Contact forces on a line: energy bounds for AAAAABB with masses 1 : 2

Particles on a continuous line, at zero total momentum, have H = Σpᵢ²/2mᵢ − Σgᵢⱼ δ(xᵢ − xⱼ), with ħ = 1, masses m_A = 1 and m_B = 2, and couplings g_AA = 1, g_AB = 3 and g_BB = 1. Like particles are bosons. Bound the bottom E of the spectrum of AAAAABB, and test its stability.

Bounds given as decimals are rounded outwards (lower ones down, upper ones up), and decimal values of ε down. Percentages come from the printed numbers.

Pairs. If the kinetic energy is shared out as Σaᵢⱼpᵢⱼ², with pᵢⱼ conjugate to xᵢ − xⱼ, each attractive pair contributes at least −g²/4a. With μ the reduced mass, the naive a = 1/(12μ) drops the pairs' overall motion, and Hall and Post's a = (mᵢ + mⱼ)/(2μΣm) does not. Their optimized version also mixes spectators' momenta into each pᵢⱼ (particles are numbered alphabetically). Percentages are gaps to the best upper bound, relative to its size.
The attractive pairs AA, AB and BB get a = (1/6, 1/8, 1/12) and E ≥ 10 × (−3/2) + 10 × (−18) − 3 = −198 (181%), or a = (2/9, 1/4, 2/9) and E ≥ 10 × (−9/8) + 10 × (−9) − 9/8 = −819/8 (45%). With p₁₂ = (p₁ − p₂)/2, p₁₆ = (p₁ − p₆)/2 − (5/24)(p₂ + p₃ + p₄ + p₅) − (11/72)p₇ and p₆₇ = (p₆ − p₇)/2, the shares can be a = (0.13223, 0.33355, 0.097858), rounded down, and E ≥ −88.92 (26%).

Orderings. Cut space into the orderings of the particles, and split each contact's g into shares y and y′ for the two orderings that meet there. In one ordering, give the particles numbers u that step up by y from left to right. Completing the squares |∂ᵢΨ + 2mᵢuᵢΨ|², with Σmu shifted to 0, absorbs those shares and leaves the energy ε = −2[Σmu² − (Σmu)²/Σm], so E ≥ min ε. One choice is y = g/2. Another is Barta's, 2mᵢuᵢ = −∂ᵢ ln ψ for ψ = exp(−Σκᵢⱼ|xᵢ − xⱼ|) with κ = μg, and then ε is ψ's local energy. Mirror images are counted together.
Here κ = 1/2 (AA), 2 (AB) and 1 (BB).
ordering | ε for y = g/2 | 2mu from ψ | its ε
AAAAABB | −352/9 | −6, −5, −4, −3, −2, 9, 11 | −191/2
AAAABAB | −83 | −6, −5, −4, −3, 5, 2, 11 | −163/2
AAAABBA | −44 | −6, −5, −4, −3, 5, 7, 6 | −159/2
AAABAAB | −82 | −6, −5, −4, 1, 1, 2, 11 | −143/2
AAABABA | −98 | −6, −5, −4, 1, 1, 7, 6 | −139/2
AAABBAA | −418/9 | −6, −5, −4, 1, 3, 5, 6 | −143/2
AABAAAB | −77 | −6, −5, −3, 0, 1, 2, 11 | −131/2
AABAABA | −92 | −6, −5, −3, 0, 1, 7, 6 | −127/2
AABABAA | −103 | −6, −5, −3, 0, 3, 5, 6 | −131/2
ABAAAAB | −68 | −6, −7, −1, 0, 1, 2, 11 | −127/2
ABAAABA | −82 | −6, −7, −1, 0, 1, 7, 6 | −123/2
BAAAAAB | −55 | −11, −2, −1, 0, 1, 2, 11 | −131/2
Halving is limited by AABABAA, where u = (0, 1/2, 2, 7/2, 5, 13/2, 7) and E ≥ −2[647/4 − (63/2)²/9] = −103 (46%). Barta's choice is limited by AAAAABB, and gives E ≥ −191/2 (36%).

Best shares. Maximizing min ε, with y + y′ ≥ g at each contact, is a convex problem, whose solution is rounded here. The last column compares its multipliers with the orderings' probabilities in the best one-term trial state, each rounded so that they add up to 1.
ordering | y | ε | probability
AAAAABB | 0.5, 0.5, 0.5, 0.5, 2.579, 0.5 | −70.67 | 0.053 / 0.040
AAAABAB | 0.5, 0.5, 0.5, 2.152, 0.421, 1.39 | −70.63 | 0.069 / 0.059
AAAABBA | 0.5, 0.5, 0.5, 2.366, 0.5, 1.61 | −70.64 | 0.116 / 0.107
AAABAAB | 0.5, 0.5, 1.784, 0.848, 0.5, 1.549 | −70.66 | 0.076 / 0.072
AAABABA | 0.5, 0.5, 1.944, 0.634, 1.126, 1.451 | −70.66 | 0.131 / 0.129
AAABBAA | 0.5, 0.5, 2.128, 0.5, 1.874, 0.5 | −70.64 | 0.157 / 0.153
AABAAAB | 0.5, 1.449, 1.216, 0.5, 0.5, 1.666 | −70.63 | 0.072 / 0.077
AABAABA | 0.5, 1.573, 1.056, 0.5, 1.292, 1.334 | −70.66 | 0.127 / 0.139
AABABAA | 0.5, 1.708, 0.872, 0.872, 1.708, 0.5 | −70.66 | 0.077 / 0.082
ABAAAAB | 1.135, 1.551, 0.5, 0.5, 0.5, 1.768 | −70.65 | 0.056 / 0.065
ABAAABA | 1.232, 1.427, 0.5, 0.5, 1.427, 1.232 | −70.63 | 0.051 / 0.059
BAAAAAB | 1.865, 0.5, 0.5, 0.5, 0.5, 1.865 | −70.67 | 0.015 / 0.018
So E ≥ −70.67, and with six decimals in y, E ≥ −70.65 (0.26%, 0.1 s).

Upper bounds. The state exp(−Σ c × gap between neighbours) is continuous if each rate c depends only on the two groups that the gap separates, and an ordering then has weight Π1/c, as does its mirror image.
Barta's ψ has c = 6 (A|AAAABB), 11 (B|AAAAAB), 11 (AA|AAABB), 13 (AB|AAAAB), 20 (BB|AAAAA), 15 (AAA|AABB), 14 (AAB|AAAB) and 18 (ABB|AAAA), and the weighted mean of its ε gives E ≤ −70.16. Rates (6.1, 11, 11, 13, 19, 15, 14, 17) give −70.20, and a sum of six such terms gives −70.47 (12 s).

Result. The same method bounds the fragments, whose energies are the break-up thresholds. For the whole cluster, −70.65 ≤ E ≤ −70.47. The thresholds obey E(AAAABB) ≥ −50.26, E(AAABB) + E(AA) ≥ −33.47, E(AAAAAB) ≥ −31.39 and E(AAAAB) + E(AB) ≥ −24.34, and the rest are no lower than the last, so AAAAABB is stable by at least 20.